A particle in a convex heptagon

The vertices are A(0, 0), B(3, 0), C(6, 2), D(7, 4), E(6, 5), F(2, 5) and G(1, 4). Bound the lowest eigenvalue λ of the continuum −∇² with hard walls.

Bounds are rounded outwards (lower ones down, upper ones up), and mean energies are rounded up. Gaps and errors come from the printed bounds.

Each side has a linear function d that vanishes on it, and a point's distance from it is d/|∇d|.

side | function | length | value at (3, 3) | length/distance
AB | d₁ = y | 3 | 3 | 1
BC | d₂ = 3y + 6 − 2x | √13 | 9 | 13/9
CD | d₃ = y + 10 − 2x | √5 | 7 | 5/7
DE | d₄ = 11 − x − y | √2 | 5 | 2/5
EF | d₅ = 5 − y | 4 | 2 | 2
FG | d₆ = x + 3 − y | √2 | 3 | 2/3
GA | d₇ = 4x − y | √17 | 9 | 17/9

The area is S = 25, the perimeter P = 19.793, and the last column adds up to Q = 8.1143. As 2d₂ + 5d₅ + d₇ = 37, the inradius is R ≤ 37/(2√13 + 5 + √17) ≤ 2.266. With j = 2.4048255… the first zero of J₀, the classical inequalities for convex regions give:

name | inequality | bound
Hersch | λ ≥ (π/2R)² | 0.4805
Makai | λ ≥ (πP/4S)² | 0.3866
Faber–Krahn | λ ≥ πj²/S | 0.7267
Pólya–Szegő | λ ≤ j²Q/2S | 0.9386
Pólya | λ ≤ (πP/2S)² | 1.547

Next, |∇ψ|² = (1/4)(∂xψ − ∂yψ)² + (2/3)(∂xψ)² + (1/12)(∂xψ + 3∂yψ)². The longest chords in these directions are (17/5)×(1, −1) (between F and (27/5, 8/5)), 6×(1, 0) (between G and D) and (5/3)×(1, 3) (between F and (1/3, 0)). On a chord t×v, the squared derivative along v costs at least π²/t², so λ ≥ π²(25/1156 + 1/54 + 3/100) ≥ 0.6923.

Barta's bound is the infimum of −∇²φ/φ for a positive φ. With φ = d₁^0.7 d₂^0.3 d₃^0.7 d₄^0.1 d₅^0.9 d₆^0.1 d₇^0.9 that ratio is

0.21/d₁² + 2.73/d₂² + 1.05/d₃² + 0.18/d₄² + 0.09/d₅² + 0.18/d₆² + 1.53/d₇² − 1.26/(d₁d₂) − 0.98/(d₁d₃) + 0.14/(d₁d₄) + 1.26/(d₁d₅) + 0.14/(d₁d₆) + 1.26/(d₁d₇) − 2.94/(d₂d₃) + 0.06/(d₂d₄) + 1.62/(d₂d₅) + 0.3/(d₂d₆) + 5.94/(d₂d₇) − 0.14/(d₃d₄) + 1.26/(d₃d₅) + 0.42/(d₃d₆) + 11.34/(d₃d₇) − 0.18/(d₄d₅) + 0.54/(d₄d₇) − 0.18/(d₅d₆) − 1.62/(d₅d₇) − 0.9/(d₆d₇).

Exact Bernstein coefficients on 15 triangles show it to be at least 0.586. At (3.1, 2.7), where d = (2.7, 7.9, 6.5, 5.2, 2.3, 3.4, 9.7), it is 0.5880. This bound is below Faber–Krahn's.

Crouzeix–Raviart elements prove λ₂ ≥ 1.67, so Temple's bound is mean − variance/(1.67 − mean). The trial states are d₁d₂d₃d₄d₅d₆d₇ times a polynomial. The mean energy and variance below belong to the polynomial that is best for Temple, and Rayleigh's upper bound has its own.

degree | terms | mean | variance | Temple | Rayleigh | gap/Rayleigh | time
0 | 1 | 0.9332 | 0.5449 | 0.1936 | 0.9332 | 79% | 5 ms
1 | 3 | 0.9022 | 0.4882 | 0.2663 | 0.9012 | 70% | 6 ms
2 | 6 | 0.8610 | 0.37614 | 0.3960 | 0.8524 | 54% | 7 ms
4 | 15 | 0.8583 | 0.2627 | 0.5346 | 0.8418 | 36% | 10 ms
6 | 28 | 0.8546 | 0.2055 | 0.6025 | 0.8385 | 28% | 20 ms
8 | 45 | 0.8498 | 0.1677 | 0.6453 | 0.83734 | 23% | 40 ms

Lehmann–Goerisch with 961 quintic finite-element functions gives 0.8364092 ≤ λ ≤ 0.8364104. Measured from the latter, Temple's error at degree 8 is about 210 times Rayleigh's. At C, with 150.3°, ψ grows as r^1.20, but these polynomials as r².